The magnetization curve of the spin-(1, ½) XXZ two-leg ladder with single-ion anisotropy

Each cell n ∈ ℤ has spins aₙ and bₙ of lengths 1 and ½ (ħ = 1), and

H = H₀ − h Sᶻ_total, with H₀ = Σₙ [aˣₙaˣₙ₊₁ + aʸₙaʸₙ₊₁ + bˣₙbˣₙ₊₁ + bʸₙbʸₙ₊₁ + 0.25 [aᶻₙaᶻₙ₊₁ + bᶻₙbᶻₙ₊₁ + (aᶻₙ)²] + 1.5 (aˣₙbˣₙ + aʸₙbʸₙ) + 0.375 aᶻₙbᶻₙ].

Bound M, the ground state's Sᶻ per cell, for h ≥ 0.

Bounds on energies, M and h are rounded outwards (lower ones down, upper ones up). Widths come from the printed bounds.

Let e(h) be the ground-state energy per cell. At h = 2.1, the translates of

K = aˣ₁aˣ₂ + aʸ₁aʸ₂ + bˣ₁bˣ₂ + bʸ₁bʸ₂ + 0.25 aᶻ₁aᶻ₂ + 0.25 bᶻ₁bᶻ₂ + 0.75 (aˣ₁bˣ₁ + aʸ₁bʸ₁) + 0.75 (aˣ₂bˣ₂ + aʸ₂bʸ₂) + 0.1875 aᶻ₁bᶻ₁ + 0.1875 aᶻ₂bᶻ₂ + 0.125 (aᶻ₁)² + 0.125 (aᶻ₂)² − 1.05 aᶻ₁ − 1.05 aᶻ₂ − 1.05 bᶻ₁ − 1.05 bᶻ₂

add up to H. The lowest sectors of K begin at −2.543 for total Sᶻ = 0 (10 states), −3.168 for 1 (8), −3.114 for 2 (4) and −2.4 for 3 (1). So e(2.1) ≥ −3.168.

Below, L ≤ e comes in the same way from clusters of up to nine spins, with optimized weights. These are separate certificates, which are not printed, and L(2.1) = −3.011 improves on the bound from K. A matrix-product state with ⟨H₀⟩ ≤ ε and magnetization m (both rounded safely) gives e ≤ U = ε − hm, rounded up. Reversing all spins shows that M ≥ 0 for h > 0. A ground state at h is a trial state at h′, so (h′ − h)M ≤ U(h) − L(h′), and the best h′ on each side gives the last column. A cluster certificate proves M = 1.5 for h > 3.529.

h | ε | m | U | L | proved M
0 | −2.1687 | 0 | −2.1687 | −2.214 | within ±0.19
0.3 | −2.1527 | 0.1059 | −2.1844 | −2.228 | 0 to 0.29
0.6 | −2.1042 | 0.2135 | −2.2323 | −2.277 | 0.03 to 0.40
0.9 | −2.0215 | 0.3238 | −2.3129 | −2.354 | 0.14 to 0.51
1.2 | −1.9028 | 0.4368 | −2.4269 | −2.47 | 0.24 to 0.62
1.5 | −1.748 | 0.5514 | −2.5751 | −2.61301 | 0.36 to 0.73
1.8 | −1.5529 | 0.6696 | −2.7581 | −2.798 | 0.48 to 0.85
2.1 | −1.3168 | 0.7907 | −2.9772 | −3.011 | 0.60 to 0.97
2.4 | −1.039 | 0.9141 | −3.2328 | −3.266 | 0.73 to 1.08
2.7 | −0.7184 | 1.0398 | −3.5258 | −3.556 | 0.86 to 1.18
3 | −0.3519 | 1.1684 | −3.8571 | −3.879 | 1.00 to 1.31
3.3 | 0.0862 | 1.3073 | −4.2278 | −4.249 | 1.16 to 1.41
3.6 | 0.75 | 1.5 | −4.65 | −4.65 | 1.5

The trial magnetization rises at every step of this grid until it saturates.

At h = 1.8, the rows 1.5 and 2.1 give (−2.61301 + 2.7581)/0.3 ≤ M ≤ (−2.7581 + 3.011)/0.3. That interval depends on the cluster (a run of sites in the order a₁, b₁, a₂, …) as follows.

best of up to three clusters of each length, by the sum of both L | L(1.5) | L(2.1) | M(1.8) | width, as a part of saturation | time
a₁…b₂ | −2.868 | −3.168 | 0 to 1.37 | 91% | 0.04 s
a₁…a₃ | −2.7 | −3.104 | 0.19 to 1.16 | 65% | 0.2 s
a₁…b₃ | −2.684 | −3.072 | 0.24 to 1.05 | 54% | 0.2 s
a₁…a₄ | −2.636 | −3.032 | 0.40 to 0.92 | 35% | 1 s
a₁…b₄ | −2.632 | −3.03 | 0.42 to 0.91 | 33% | 4 s
first table (up to 9 spins) | −2.61301 | −3.011 | 0.48 to 0.85 | 25% | 12 s

The rounded table can't prove an exactly flat plateau, but it limits how wide one can be. A state of magnetization M has ⟨H₀⟩ ≥ L + hM for every row of the first table. To be a ground state it must lie at or below every trial energy, which is possible only between the fields listed here for chosen values of M.

M | ⟨H₀⟩ ≥ | lowest h | highest h
0 | −2.214 | 0 | (−2.1042 + 2.214)/0.2135 ≤ 0.52
1/2 | −1.86301 | (−1.86301 + 2.0215)/(0.5 − 0.3238) ≥ 0.89 | (−1.5529 + 1.86301)/(0.6696 − 0.5) ≤ 1.83
1 | −0.856 | (−0.856 + 1.3168)/(1 − 0.7907) ≥ 2.20 | (−0.3519 + 0.856)/(1.1684 − 1) ≤ 3.00